A ground-state bootstrap for a spin-½ chain with XYY, YYX, XZX and XX terms

Each site n ∈ ℤ has a spin ½, with Pauli matrices Xₙ, Yₙ, Zₙ, and

H = Σₙ [−XₙYₙ₊₁Yₙ₊₂ − YₙYₙ₊₁Xₙ₊₂ − 0.5 XₙZₙ₊₁Xₙ₊₂ − XₙXₙ₊₁].

Without a trial state, bound ⟨ZₙZₙ₊₂⟩ and the energy per site, e, in every translation-invariant ground state.

Bounds are rounded outwards (lower ones down, upper ones up). Widths and percentages come from the printed bounds.

A ground state is stationary and no local operator A can lower its energy, so ⟨[H, A]⟩ = 0 and ⟨A†[H, A]⟩ ≥ 0. Here

[H, Xₙ] = 2i(Xₙ₋₂Yₙ₋₁Zₙ − 0.5Xₙ₋₁YₙXₙ₊₁ + Xₙ₋₁ZₙYₙ₊₁ + Yₙ₋₁ZₙXₙ₊₁ + ZₙYₙ₊₁Xₙ₊₂),
[H, Yₙ] = 2i(−Xₙ₋₁Zₙ − ZₙXₙ₊₁ − 0.5Xₙ₋₂Zₙ₋₁Zₙ − Yₙ₋₂Yₙ₋₁Zₙ + 0.5Xₙ₋₁XₙXₙ₊₁ − ZₙYₙ₊₁Yₙ₊₂ − 0.5ZₙZₙ₊₁Xₙ₊₂),
[H, Zₙ] = 2i(Xₙ₋₁Yₙ + YₙXₙ₊₁ − Xₙ₋₂Yₙ₋₁Xₙ + 0.5Xₙ₋₂Zₙ₋₁Yₙ + Yₙ₋₂Yₙ₋₁Yₙ − Xₙ₋₁XₙYₙ₊₁ − Yₙ₋₁XₙXₙ₊₁ − XₙYₙ₊₁Xₙ₊₂ + YₙYₙ₊₁Yₙ₊₂ + 0.5YₙZₙ₊₁Xₙ₊₂).

A semidefinite program over locally translation-invariant density matrices on four spins gives only ⟨ZₙZₙ₊₂⟩ ≥ −1. Each line adds one equation, or the real part of one inequality, rescaled and with its strings translated to the origin. It was picked for its gain and brevity, from up to 12 violated ones tried at that step. Its value at the previous optimum and the program's new bound follow.
- A = 2Y₂ + iX₁Z₂: ⟨20X₁X₂ − 8X₁X₃ + 14X₁Y₂Y₃ + 13X₁Z₂X₃ + 10Y₁Y₂X₃ − 8X₁Y₃Y₄ − 4X₁Z₃X₄⟩ ≥ 8 (was 0.00), and still ⟨ZₙZₙ₊₂⟩ ≥ −1.
- A = 2X₁ − X₁X₂ + 2iY₁X₂: ⟨4X₁ − 8X₁X₂ + 2X₁Z₂ + 4Y₁Y₂ − 2X₁X₃ + 8X₁X₂Z₃ − 14X₁Y₂Y₃ + X₁Z₂X₃ − 22Y₁Y₂X₃ + 4X₁Y₂Y₃X₄ − 4Z₁Y₂Y₃X₄⟩ ≤ 0 (was 3.06), and now ⟨ZₙZₙ₊₂⟩ ≥ −0.998.
- A = Y₂ + iX₁Z₂: ⟨4X₁X₂ − 2X₁X₃ + 4X₁Y₂Y₃ + 2X₁Z₂X₃ + 2Y₁Y₂X₃ − 2X₁Y₃Y₄ − X₁Z₃X₄⟩ ≥ 2 (was 1.45), and now ⟨ZₙZₙ₊₂⟩ ≥ −0.983.
- A = Y₁Y₂ − Z₁Z₂: ⟨4X₁X₂ + 4X₁X₃ + 4X₁Y₂Y₃ + 3X₁Z₂X₃ + 4Y₁Y₂X₃ + X₁Z₂X₄ + 2Y₁Y₂X₄ + 2X₁Y₃Y₄ + X₁Z₃X₄⟩ ≥ 0 (was −2.46), and now ⟨ZₙZₙ₊₂⟩ ≥ −0.979.

Starting afresh from ⟨ZₙZₙ₊₂⟩ ≤ 1:
- A = 3Y₂ + iX₁Z₂: ⟨20X₁X₂ − 6X₁X₃ + 12X₁Y₂Y₃ + 14X₁Z₂X₃ + 10Y₁Y₂X₃ − 6X₁Y₃Y₄ − 3X₁Z₃X₄⟩ ≥ 6 (was 0.00), and still ⟨ZₙZₙ₊₂⟩ ≤ 1.
- A = Z₁ − X₂: ⟨4X₁X₂ − 4X₁X₂Z₃ + 10X₁Y₂Y₃ − X₁Z₂X₃ + 8Y₁Y₂X₃ + 4Y₁Z₂Y₃⟩ ≥ 0 (was −2.63), and still ⟨ZₙZₙ₊₂⟩ ≤ 1.
- A = Z₁Y₂: ⟨2X₁X₂ + 2X₁X₃ + X₁Z₃ − 2Y₁Y₃ − 2X₁Y₂Y₃ + 2Z₁Z₂X₃ + 2X₁Y₂X₃Y₄ − X₁Z₂Y₃Y₄ − 2Y₁Y₂Y₃Y₄ + 2Z₁Z₂Y₃Y₄ + Z₁Z₂Z₃X₄⟩ = 0 (was −7.97), and now ⟨ZₙZₙ₊₂⟩ ≤ 0.998.
- A = Y₂ + iX₁Z₂: ⟨4X₁X₂ − 2X₁X₃ + 4X₁Y₂Y₃ + 2X₁Z₂X₃ + 2Y₁Y₂X₃ − 2X₁Y₃Y₄ − X₁Z₃X₄⟩ ≥ 2 (was 1.29), and now ⟨ZₙZₙ₊₂⟩ ≤ 0.991.

Starting afresh from e ≤ 1.742:
- A = 3Z₂ − iX₁Y₂: ⟨20X₁X₂ − 6X₁X₃ + 30X₁Y₂Y₃ + 10X₁Z₂X₃ + 6X₁Z₂Z₃ + 28Y₁Y₂X₃ + 6Z₁Z₂X₃ − 6X₁Y₃Y₄ − 3X₁Z₃X₄⟩ ≥ 6 (was −53.03), and now e ≤ 0.274.
- A = Y₁Y₂ − 3Z₁Z₂: ⟨20X₁X₂ + 12X₁X₃ + 20X₁Y₂Y₃ + 19X₁Z₂X₃ + 20Y₁Y₂X₃ + 3X₁Z₂X₄ + 6Y₁Y₂X₄ + 6X₁Y₃Y₄ + 3X₁Z₃X₄⟩ ≥ 0 (was −17.75), and now e ≤ 0.148.
- A = Y₁ + iZ₁X₂: ⟨4X₁X₂ − 2X₁X₃ + 2X₁Y₂Y₃ + 2X₁Z₂X₃ + 4Y₁Y₂X₃ − X₁Z₂X₄ − 2Y₁Y₂X₄⟩ ≥ 2 (was −2.50), and now e ≤ −0.049.

The state may be averaged over complex conjugation and over the Pauli strings that commute with H, which settles many equations. With the remaining ones that fit the window (for single strings A within it), and the inequalities of all A on k adjacent spins, the bounds are as follows. Widths are those of e, relative to the estimate |e| ≈ 1.74691 from the trial state below.

spins | k | equations | ⟨ZₙZₙ₊₂⟩ | e | width / |e| | time
3 | 1 | 1 | −1 to 1 | −2.290 to 0.076 | 135% | 0.06 s
4 | 2 | 5 | −0.774 to 0.959 | −2.081 to −0.329 | 100% | 0.1 s
5 | 3 | 22 | −0.172 to 0.445 | −1.7640 to −0.755 | 58% | 2 s
6 | 3 | 92 | −0.129 to 0.346 | −1.757 to −0.765 | 57% | 31 s

A matrix-product state of bond dimension 32 has ⟨ZₙZₙ₊₂⟩ = 0.1698 and proves e ≤ −1.74691. On five spins:

conditions | ⟨ZₙZₙ₊₂⟩
equations only | −0.886 to 1
equations, k = 1 | −0.884 to 1
equations, k = 2 | −0.694 to 0.842
equations, k = 3 | −0.172 to 0.445
e ≤ −1.74691 only | 0.107 to 0.265
equations, k = 3, e ≤ −1.74691 | 0.149 to 0.211

The interval from commutators, of width 0.617, is 3.9 times wider than the one from the trial energy, of width 0.158. On five spins positivity alone gives e ≥ −1.7649, and commutators raise that to −1.7640, closing about 5% of its gap to −1.74691. Without a trial state, the best bounds are −0.129 ≤ ⟨ZₙZₙ₊₂⟩ ≤ 0.346 and −1.757 ≤ e ≤ −0.765. They come from the first table's row for six spins. The programs' certificates are not printed.